Zero-point energy of ⁸⁹Y³⁵Cl from local energies

The ¹Σ⁺ state of ⁸⁹Y³⁵Cl, not rotating, is modelled in cm⁻¹ on the whole line by

H = −1.135 d²/dx² + V, V = 30760y² − 500y³ + 1500y⁴, y = 1 − e⁻ˣ < 1.

Here x = 1.3(r − 2.411) for a bond length r in Å, and the reduced mass 25.097 u gives the kinetic coefficient K = 1.135. V was fitted to CCSD(T)/def2-TZVPP energies from 2.18 to 2.71 Å (rms error 0.8 cm⁻¹ about its unrounded minimum) and made to keep a single well outside that range; the rounded numbers define H.

Enclose the lowest eigenvalue E₀, and test the spectroscopic formulas for ⁸⁹Y³⁵Cl against it. All claims are about this model, not about experiment.

Bounds, including any figure marked "at least", are rounded outwards (lower ones down, upper ones up). Slacks and percentages come from the printed numbers.

Expanding, V = 30760(x² − 1.016x³ + 0.6565x⁴ + …). Perturbation theory then gives levels Y₀₀ + ωₑ(v + ½) − ωₑxₑ(v + ½)², with ωₑ = 2√(1.135·30760) = 373.698274, ωₑxₑ = 1.080214 and Dunham's constant Y₀₀ = 0.022996.

A Morse curve D(y − η)² has levels (2v + 1)√(KD)(1 − η) − K(v + ½)². With D = 30725.9 and η = 2.1×10⁻⁵, V minus that curve is about −1.355×10⁻⁵ + 1.29y + 34.1y² − 500y³ + 1500y⁴, which is at least −0.01 (lowest at y = −0.014). So

E₀ ≥ √(1.135·30725.9)·0.999979 − 1.135/4 − 0.01 ≥ 186.44.

For A = d/dx + W(y), H = K A†A + U with U = V − KW² + K(1 − y)dW/dy, so E₀ ≥ min U. A linear W repeats the Morse comparison. A term wy² in W would cancel the −500y³ at w ≈ −1.34, and keeps U bounded below for |w| < √(1500/1.135) = 36.4. Take

W = −0.50812 + 164.65y − 1.34y²,
U ≈ 186.5847 − 0.006905y − 7.925y² + 0.8324y³ + 1498y⁴.

U has minima 186.5745 at y = −0.051 and 186.5740 at y = 0.051, so E₀ ≥ 186.573. That removes 82% of the Morse bound's slack. It is still 0.029 under the best upper bound below, 186.6019673. In an uncertified grid solution the discarded K⟨A†A⟩ accounts for 1.2×10⁻⁵ cm⁻¹, and the rest is the mean of U above the bound.

From above, take φ = exp(−164.19x − 164.7e⁻ˣ). Integrating by parts, 329.4⟨yⁿ⁺¹⟩ = (1.02 − n)⟨yⁿ⟩ + n⟨yⁿ⁻¹⟩, so ⟨y⟩ = 0.003097, ⟨y²⟩ = 0.00303601072, ⟨y³⟩ = 9.7686×10⁻⁶ and ⟨y⁴⟩ = 2.75917×10⁻⁵. The kinetic energy is 1.135·164.19/2, and

E₀ ≤ ⟨H⟩ ≈ 93.1778250 + 93.3876897 − 0.0048843 + 0.0413875, at most 186.602018.

The local energy Hφ/φ ≈ 186.639 + 3.739y − 28.11y² − 500y³ + 1500y⁴ has variance σ² = 0.055707. Also V ≥ 30700y², which puts E₁ above 557.4. Temple's inequality, E₀ ≥ ⟨H⟩ − σ²/(E₁ − ⟨H⟩), then lowers ⟨H⟩ by 0.055707/(557.4 − 186.602018) ≈ 0.0001502, to E₀ ≥ 186.601867.

Now multiply φ by a polynomial F(y). Any positive ψ gives Barta's bound E₀ ≥ min Hψ/ψ, which is the factorization with W = −ψ′/ψ; a linear program chooses F for it. Temple's bound uses the F of lowest energy (Ritz's). Each slack is the distance below 186.6019673, relative to the anharmonic shift |E₀ − ωₑ/2| = 0.247.

degree ≤ | Barta | slack | Temple | slack | Ritz (upper) | time
0 | 183.72 | 1170% | 186.601867 | 0.041% | 186.602018 | 100 ms
2 | 186.40 | 82% | 186.601869 | 0.040% | 186.602011 | 400 ms
4 | 186.579 | 9.3% | 186.6019671 | 8.1×10⁻⁵% | 186.6019673 | 500 ms
6 | 186.60183 | 0.056% | 186.6019672 | 4.0×10⁻⁵% | 186.6019673 | 800 ms
8 | 186.6019608 | 0.0026% | 186.6019672 | 4.0×10⁻⁵% | 186.6019673 | 1.3 s

Barta's certificate for degree ≤ 4 is F = 1 − 0.00186y + 0.022y² + 0.463y³ + 0.17y⁴. Its local energy dips to 186.5793 at y = −0.054 and 186.5793 at y = 0.053, while φ has an rms width of 0.055 in y. Sturm's theorem shows that neither F nor (H − 186.579)(Fφ)/φ has a root with y ≤ 1.

Barta's bound passes Temple's for φ alone at degree 8. For ⁸⁹Y³⁵Cl the best enclosure is 186.6019672 ≤ E₀ ≤ 186.6019673 cm⁻¹. Hence ωₑ/2 = 186.849 is too high by at least 0.24, ωₑ/2 − ωₑxₑ/4 = 186.5791 is too low by at least 0.022 and ωₑ/2 − ωₑxₑ/4 + Y₀₀ = 186.602080 is too high by at least 0.00011.

Gaps and ratios use the printed bounds unless stated. Intermediate decimals and uncertified values are each rounded from full precision, but the tested formulas use the printed constants. The final lower bound is the table's at degree 6, and the worked certificates are lower rungs.